Exactly solvable pieces for the spin-1/2 Heisenberg model on the plaquette square lattice, J = (1, 1/3)

Spins 1/2 sit on the infinite plaquette square lattice. Its 2D cell has four sites (A1 to A4), and A2(0,−1) is A2 shifted by (0,−1) cells. Each cell's eight bonds form two symmetry classes:
class 1, J₁ = 1: A1–A2, A1–A4, A2–A3, A3–A4 (making squares)
class 2, J₂ = 1/3: A1–A2(0,−1), A1–A4(−1,0), A2–A3(−1,0), A3–A4(0,1) (making squares)
H = Σ J Sᵢ·Sⱼ counts each bond once, with ħ = 1. Bound the ground-state energy per site, e.

Decimal bounds are rounded outwards (lower ones down, upper ones up). Gaps and percentages come from the printed numbers.

Let cₖ be the mean of ⟨S·S⟩ over class k. The classes have 1 and 1 bonds per site, so e = c₁ + (1/3)c₂. An operator inequality on a small piece, averaged over its symmetry copies, constrains c₁ and c₂ in any state. Minimizing e under such constraints gives a lower bound. A piece's sites are numbered as listed, and a sum of spins shares its letter with its quantum number.

Single bonds allow −3/4 ≤ c₁, c₂ ≤ 1/4, so e ≥ −1, with the optimum c = (−3/4, −3/4).

Stars.
(a) On the two-arm star {A1, A2, A4}, K = S₂+S₃ and T = S₁+K give S₁·K = (1/2)T(T+1) − (1/2)K(K+1) − 3/8, with minimum −1 at (K, T) = (1, 1/2) (next 0 at (0, 1/2), then 1/2 at (1, 3/2)). Its two bonds of class 1 give 2c₁ ≥ −1, which the last optimum's −3/2 violates.
(b) On the three-arm star {A1, A2, A4, A2(0,−1)}, K = S₂+S₃+S₄ and T = S₁+K give S₁·K = (1/2)T(T+1) − (1/2)K(K+1) − 3/8, with minimum −5/4 at (K, T) = (3/2, 1) (next −3/4 at (1/2, 0), then 1/4 at (1/2, 1)). Its bonds 1–2, 1–3 (class 1) and 1–4 (class 2) give 2c₁ + c₂ ≥ −5/4, which the last optimum's −9/4 violates.
By (a) and (b), e = (1/6)(2c₁) + (1/3)(2c₁ + c₂) ≥ −1/6 − 5/12 = −7/12, now at c = (−1/2, −1/4).

Complete multipartite pieces.
(c) On the square {A1, A3, A2, A4} (opposite corners first), K = S₁+S₂, L = S₃+S₄ and T = K+L give K·L = (1/2)T(T+1) − (1/2)L(L+1) − (1/2)K(K+1), with minimum −2 at (K, L, T) = (1, 1, 0) (next −1 at (1, 1, 1)). Its four bonds of class 1 give 4c₁ ≥ −2, which the last optimum's −2 just meets.
They gain nothing, as c = (−1/2, −1/4) still satisfies all 3 inequalities kept for these pieces. The others are 2c₁ + 2c₂ ≥ −2, from equal weights on the square {A1, A3(−1,0), A2, A4(−1,0)} (opposite corners first); and 4c₂ ≥ −2, from equal weights on the square {A1, A3(−1,−1), A2(0,−1), A4(−1,0)} (opposite corners first).

Trial states give upper bounds.
Put A2 and A4 down and A1 and A3 up in every cell. Then 4 of 4 and 4 of 4 bonds are antiparallel, so c = (−1/4, −1/4) and e ≤ −1/3 < −0.3333.
Or isolate the square {A1, A3, A2, A4}, repeated in every cell. Rotation-averaged ground states make all other bonds vanish. On {A1, A3, A2, A4}, the levels are those of (c). So e ≤ (−2)/4 = −1/2 = −0.5.

Each row keeps the pieces above it, except in the last column. Gaps run from the exact fractions above to the −1/2 of the product of pieces, relative to its magnitude.
pieces added | inequalities kept for these pieces (the strongest for each left side) | e ≥ | gap | e ≥ from these and single bonds
single bonds | 4 | −1.0000 | 100% | −1.0000
stars | 5 | −0.5834 | 17% | −0.5834
complete multipartite pieces | 3 | −0.5834 | 17% | −0.6667
The last column also rests on:
  for complete multipartite pieces, e = (1/6)(4c₁) + (1/6)(2c₁ + 2c₂) ≥ −1/3 − 1/3 = −2/3
Of the inequalities kept in all rows together, three aren't printed above, as no bound in the table needs them.

So −0.5834 ≤ e ≤ −0.5000. The product of pieces, with c = (−1/2, 0), leaves slack 0 in (a) and 1/4 in (b). Multiplied by 1/6 and 1/3, that is 0% and 100% of the gap of 1/12. With e ≤ −1/2, single bonds and the lettered inequalities force −0.500 ≤ c₁ ≤ −0.250; c₂ ≤ 0.000.

Varying J₂ alone also uses:
  c₁ + 2c₂ ≥ −5/4, from equal weights on the three-arm star {A1, A2, A2(0,−1), A4(−1,0)}
  2c₁ + 2c₂ ≥ −3/2, from equal weights on the four-arm star {A1, A2, A4, A2(0,−1), A4(−1,0)}
The bound is then a broken line:
J₂ | optimal c | e ≥
0 to 1 | (−1/2, −1/4) | −1/2 − (1/4)J₂
1 to 2 | (−1/4, −1/2) | −1/4 − (1/2)J₂